Choosing moments to bound the energy of a nine-site piece of the square lattice in the Hubbard model

The sites, with one orbital each, lie on a square grid:

 1   2
     3   4   5
 6   7   8   9

The 10 nearest-neighbour bonds are 1–2–3–4–5, 6–7–8–9, 3–7, 4–8 and 5–9. The Hamiltonian is H = −t Σ hᵢⱼ + U Σ nᵢ↑nᵢ↓, where hᵢⱼ = Σσ (c†ᵢσ cⱼσ + h.c.) hops along a bond. Here t = 1 and U = 4, so energies are in units of t.

E₀ is the lowest energy of this finite lattice model with eight electrons. Which of 11 families of constraints raise a lower bound on it most cheaply?

Bounds are rounded outwards (lower ones down, upper ones up), and in the table of candidates, shares between 1.5% and 2% are rounded down. Unless stated otherwise, gaps and percentages come from the printed numbers.

The one-electron levels are ±2.544, ±1.467, ±1.092, ±0.425 and 0, so eight free electrons close a shell below a gap of 0.425, at a total of −11.06. With the interaction, the best determinant found, which breaks spin symmetry with |n↑ − n↓| up to 0.86, gives E₀ ≤ −5.2411, and a Lanczos vector of spin 0 over 15,876 determinants gives E₀ ≤ −6.2924. Their difference, 1.0513, serves as the correlation energy.

A ground state makes the matrix ⟨A†B⟩ positive semidefinite for A, B in any list of operators, and has ⟨A†(Σnᵢ − 8)⟩ = 0, so the least ⟨H⟩ under these conditions is a lower bound. The first list has 1, cᵢσ, nᵢ, nᵢ↑nᵢ↓, cᵢ↑cᵢ↓, the spins Sᵢ and their adjoints. Averaging over spin rotations leaves 270 unknown moments, and the bound is −11.0573, which up to rounding is no better than dropping the interaction. No state has the optimal moments found. They make site 2 empty, single and double with probabilities p₀ = 0.000, p₁ = 1.000 and p₂ = 0.000, for which Cauchy–Schwarz limits √(⟨h₁₂⟩² + ⟨h₂₃⟩²) to √(8p₁)(√p₀ + √p₂) = 0.00, yet they have √(1.758² + 0.918²) = 1.98.

At site 3 the equations of motion are
  [c₃↑, H] = −c₂↑ − c₄↑ − c₇↑ + 4n₃↓c₃↑,
  [n₃↓c₃↑, H] = 4n₃↓c₃↑ − (n₃↓c₂↑ − S⁻₃c₂↓ + c†₂↓c₃↑c₃↓) − (n₃↓c₄↑ − S⁻₃c₄↓ + c†₄↓c₃↑c₃↓) − (n₃↓c₇↑ − S⁻₃c₇↓ + c†₇↓c₃↑c₃↓).
They suggest some of these 11 candidates, each taken together with adjoints, spin-rotated images and i ↔ j:
- Hubbard operators: nᵢ↓cᵢ↑ on the 9 sites
- bond hops: c†ᵢσ cⱼσ′ on the 10 bonds
- bond pairs: cᵢσ cⱼσ′ on the 10 bonds
- spin-dressed electrons: Sᶻᵢcⱼ↑ + S⁻ᵢcⱼ↓ on the 10 bonds
- charge-dressed electrons: nᵢcⱼ↑ on the 10 bonds
- spin twists: Sᵢ×Sⱼ on the 10 bonds
- spin-dressed Hubbard operators: Sᶻᵢ(nⱼ↓ − ½)cⱼ↑ + S⁻ᵢ(nⱼ↑ − ½)cⱼ↓ on the 10 bonds
- distant spin dressings: Sᶻᵢcₖ↑ + S⁻ᵢcₖ↓ on the 11 pairs i, k two bonds apart
- distant hops: c†ᵢσ cₖσ′ on the 11 pairs i, k two bonds apart
- two-site density matrices: ρ ⪰ 0 on the 10 bonds
- three-site density matrices: ρ ⪰ 0 on the 15 connected triples

Each round tries every candidate left. The table gives the share of the remaining gap that it closes, and in brackets the moments that it adds. Of those that close at least 2% and a third of the round's largest share, the best per added moment is kept. A row ends when its family is kept, and too large means over 3500 moments. We stop after six rounds. Figures for sets whose bounds aren't printed use unrounded values.

candidate | round 1 | round 2 | round 3 | round 4 | round 5 | round 6
Hubbard operators | 74% (108) | 62% (78)
bond hops | 55% (391) | 36% (371) | 3% (371) | 3% (326) | 0.4% (326) | 0.2% (272)
bond pairs | 31% (180) | 15% (160) | 0% (160) | 0% (145) | 0% (145) | 0% (145)
spin-dressed electrons | 0% (335) | 31% (305) | 45% (445)
charge-dressed electrons | 38% (331) | 11% (301) | 10% (441) | 8% (688) | 6% (958) | too large
spin twists | 0% (45) | 12% (45) | 1% (45) | 1.8% (45) | 1% (30) | 0% (30)
spin-dressed Hubbard operators | 0% (395) | 12% (365) | 8% (445) | 25% (625)
distant spin dressings | 0% (388) | 9% (388) | 37% (485) | 31% (781) | 34% (1089)
distant hops | 0% (426) | 5% (426) | 1% (404) | 4% (350) | 1.7% (350) | <0.1% (305)
two-site density matrices | 37% (30)
three-site density matrices | 64% (1083) | 42% (1053) | 33% (1020) | 23% (855) | 15% (750) | 11% (630)

round | added | moments | largest block | seconds for the kept set | E₀ ≥ | gap/correlation energy
1 | two-site density matrices | 300 | 18 | 0.1 | −9.2873 | 285%
2 | Hubbard operators | 378 | 18 | 0.1 | −7.4350 | 109%
3 | spin-dressed electrons | 823 | 38 | 0.4 | −6.9256 | 60%
4 | spin-dressed Hubbard operators | 1448 | 58 | 1.5 | −6.7703 | 45%
5 | distant spin dressings | 2537 | 80 | 6.6 | −6.6059 | 30%
6 | three-site density matrices | 3167 | 80 | 14 | −6.5714 | 27%

The spin-dressed electrons work together with the two-site density matrices: they raise the bound by under 0.001 in round 1, but by 0.941 in round 2. Once the two-site density matrices are in, the gain from charge-dressed electrons falls from 1.795 to 0.327. Leaving one family out of the final set multiplies its gap by 1.00 (two-site density matrices), 2.5 (Hubbard operators), 1.72 (spin-dressed electrons), 1.36 (spin-dressed Hubbard operators), 1.46 (distant spin dressings) and 1.12 (three-site density matrices).

Here are some uncertified moments of the optima found, beside the trial state's. Some spin correlations are left out.

moment | round 1 | round 2 | round 6 | trial state
⟨n₁⟩ | 0.965 | 0.954 | 0.940 | 0.957
⟨n₂⟩ | 1.020 | 0.914 | 0.927 | 0.955
⟨n₃⟩ | 0.933 | 0.847 | 0.850 | 0.897
⟨n₄⟩ | 0.873 | 0.849 | 0.856 | 0.901
⟨n₅⟩ | 0.812 | 0.887 | 0.886 | 0.814
⟨n₁↑n₁↓⟩ | 0.053 | 0.049 | 0.054 | 0.063
⟨n₂↑n₂↓⟩ | 0.081 | 0.081 | 0.087 | 0.092
⟨n₃↑n₃↓⟩ | 0.029 | 0.061 | 0.083 | 0.095
⟨n₄↑n₄↓⟩ | 0.018 | 0.051 | 0.074 | 0.086
⟨n₅↑n₅↓⟩ | 0.030 | 0.049 | 0.060 | 0.053
⟨h₁₂⟩ | 1.362 | 1.246 | 1.219 | 1.284
⟨h₂₃⟩ | 1.225 | 1.007 | 0.909 | 0.787
⟨h₃₄⟩ | 0.942 | 0.855 | 0.929 | 0.971
⟨h₃₇⟩ | 0.989 | 0.787 | 0.747 | 0.703
⟨h₄₅⟩ | 0.999 | 0.944 | 0.919 | 1.089
⟨S₁·S₂⟩ | – | – | −0.442 | −0.499
⟨S₂·S₃⟩ | – | – | −0.198 | −0.159
⟨S₃·S₄⟩ | – | – | −0.181 | −0.249
⟨S₃·S₇⟩ | – | – | −0.101 | −0.084

The mean occupations per one-electron orbital, each rounded on its own, are:

level | round 1 | round 2 | round 6 | trial state
−2.544 | 1.991 | 1.934 | 1.876 | 1.858
−1.467 | 1.953 | 1.834 | 1.786 | 1.776
−1.092 | 1.899 | 1.725 | 1.707 | 1.701
−0.425 | 1.751 | 1.127 | 1.268 | 1.451
0.000 | 0.256 | 0.707 | 0.697 | 0.405
0.425 | 0.059 | 0.391 | 0.258 | 0.345
1.092 | 0.007 | 0.198 | 0.179 | 0.185
1.467 | 0.078 | 0.081 | 0.144 | 0.176
2.544 | 0.007 | 0.003 | 0.085 | 0.103

With the multipliers checked in interval arithmetic, the families kept give −6.5714 ≤ E₀ ≤ −6.2924. For other values of U, here is the bracket with the first list and Hubbard operators, and the share of it that one more family closes.

U | −8 | −2 | 1 | 2 | 8 | 16
E₀ ≤ | −35.080 | −15.452 | −9.400 | −8.081 | −4.648 | −3.538
E₀ ≥ | −35.953 | −15.913 | −9.638 | −8.713 | −6.289 | −5.359
bond hops | 0.4% | 0.3% | 1% | 1% | 1% | 1%
bond pairs | 0% | 0% | 0% | 0% | 0% | 0%
spin-dressed electrons | 11% | 19% | 59% | 51% | 50% | 53%
charge-dressed electrons | 20% | 20% | 19% | 12% | 18% | 29%
spin twists | 0% | 0% | 0% | 0% | 0% | 0%
spin-dressed Hubbard operators | 9% | 12% | 7% | 6% | 15% | 28%
distant spin dressings | 5% | 28% | 55% | 44% | 37% | 34%
distant hops | 0% | 0% | 0% | 0% | 0% | 0%
two-site density matrices | 1% | 0% | 1% | 2% | 21% | 45%
three-site density matrices | 25% | 16% | 32% | 34% | 47% | 62%